Quantum Max Cut on a 3-regular graph with 10 vertices and 15 edges

On 10 qubits, hᵢⱼ = (1 − SWAPᵢⱼ)/2 projects on a singlet. Bound the top eigenvalue λ of Σ hᵢⱼ over the 15 edges 1–2, 1–3, 1–8, 2–3, 2–4, 3–4, 4–5, 5–6, 5–10, 6–7, 6–9, 7–8, 7–10, 8–9, 9–10.

Bounds are rounded outwards (lower ones down, upper ones up). Percentages come from the printed bounds, and the share of λ that the matching achieves is rounded down.

Any state's score bounds λ from below. A maximum cut, {1,4,6,8,10} | {2,3,5,7,9}, misses 1–8, 2–3, and scores 13/2 as a product state. Singlets on the matching 1–3, 2–4, 5–10, 6–9, 7–8 leave 1/4 on the other edges, and score 5 + 10/4 = 7.5.

From above, a star of d edges has Σh ≤ (d+1)/2, so the positive parts of 2⟨h⟩ − 1 form a fractional matching. Its dual, yᵢ + yⱼ ≥ 1 with y = 1/2 on every vertex, gives λ ≤ (15 + 5)/2 = 10.

Squares of Hermitian operators are nonnegative, and expand by h² = h and {hᵢⱼ, hᵢₖ} = (hᵢⱼ + hᵢₖ − hⱼₖ)/2. Images are under the 16 symmetries generated by (7 9), (6 10), (2 3) and (1 4)(5 8)(6 7)(9 10).
  (7 − 4(h₁,₂ + h₁,₃) − 3h₁,₈)² = 49 − 26(h₁,₂ + h₁,₃) − 21h₁,₈ − 8h₂,₃ − 6(h₂,₈ + h₃,₈), weight 7, 2 images
  (2 − (h₅,₆ + h₆,₇ + h₆,₉))² = 4 − 2(h₅,₆ + h₆,₇ + h₆,₉) − 0.5(h₅,₇ + h₅,₉ + h₇,₉), weight 64, 4 images
  (9 − 4h₁,₈ − 5(h₇,₈ + h₈,₉))² = 81 − 36h₁,₈ − 42.5(h₇,₈ + h₈,₉) − 10(h₁,₇ + h₁,₉) − 12.5h₇,₉, weight 3, 2 images
  (3 − 2(h₁,₂ + h₁,₃ + h₂,₃))² = 9 − 6(h₁,₂ + h₁,₃ + h₂,₃), weight 12, 2 images
The weighted sum is ≥ 0, with constant 2×7×49 + 4×64×4 + 2×3×81 + 2×12×9 = 2412. Dropping non-edges, each coefficient of −h should reach 256:
  1–2, 1–3, 2–4, 3–4: 7×26 + 12×6 = 254, short by 2 each
  1–8, 4–5: 7×21 + 3×36 = 255, short by 1 each
  2–3: 2×7×8 + 2×12×6 = 256
  5–6, 5–10, 7–8, 8–9: 64×2 + 3×42.5 = 255.5, short by 0.5 each
  6–7, 6–9, 7–10, 9–10: 2×64×2 = 256
Since h ≤ 1, λ ≤ (2412 + 12)/256 < 9.4688.

Diagonalization certifies 9.04354 ≤ λ ≤ 9.04355. Measured from the lower end, the stars are 11% off and these squares 4.7%. At level k of a hierarchy, a semidefinite program finds the best sum of squares of degree-k polynomials in Paulis or swaps:
  Pauli level 1 (14 moments): λ ≤ 12.6602, 40% off
  swap level 1 (123 moments): λ ≤ 9.1327, 0.99% off
  Pauli level 2 (123 moments, 0.1 s): λ ≤ 9.0508, 0.080% off
  swap level 1 plus products of two edges (287 moments, 0.2 s): λ ≤ 9.04355, <0.001% off

Uncertified ⟨h⟩ at swap level 1 (in brackets, the top eigenstate), for one edge of each symmetry class: 0.68 (0.73) on 1–2, 0.51 (0.39) on 1–8, 0.12 (0.00) on 2–3, 0.69 (0.72) on 5–6, 0.63 (0.62) on 6–7. The relaxation puts 7.535 on the 21 pairs within {1,5…10}, where a total spin ≥ 1/2 allows (7 − 1)(7 + 3)/8 = 7.5. That constraint with its symmetry images gives 9.1249, closing 9% of the gap.

Total spin 5 scores 0. For each lower total spin S, the top eigenvalue, and its bound from swap level 1 with ⟨hS²⟩ = S(S+1)⟨h⟩ imposed:
  S = 4, irrep [9,1], dimension 10 − 1 = 9: x/2 ≈ 2.907, where x³ − 11x² + 36x − 34 = 0; bound 2.936
  S = 3, irrep [8,2], dimension 45 − 10 = 35: 5.192; bound 5.497
  S = 2, irrep [7,3], dimension 120 − 45 = 75: 7.039; bound 7.425
  S = 1, irrep [6,4], dimension 210 − 120 = 90: 8.398; bound 8.658
  S = 0, irrep [5,5], dimension 252 − 210 = 42: 9.044; bound 9.094
Only S = 0 has a bound reaching λ.

By the printed squares alone, the matching achieves 7.5/9.4688 ≥ 79.2% of λ.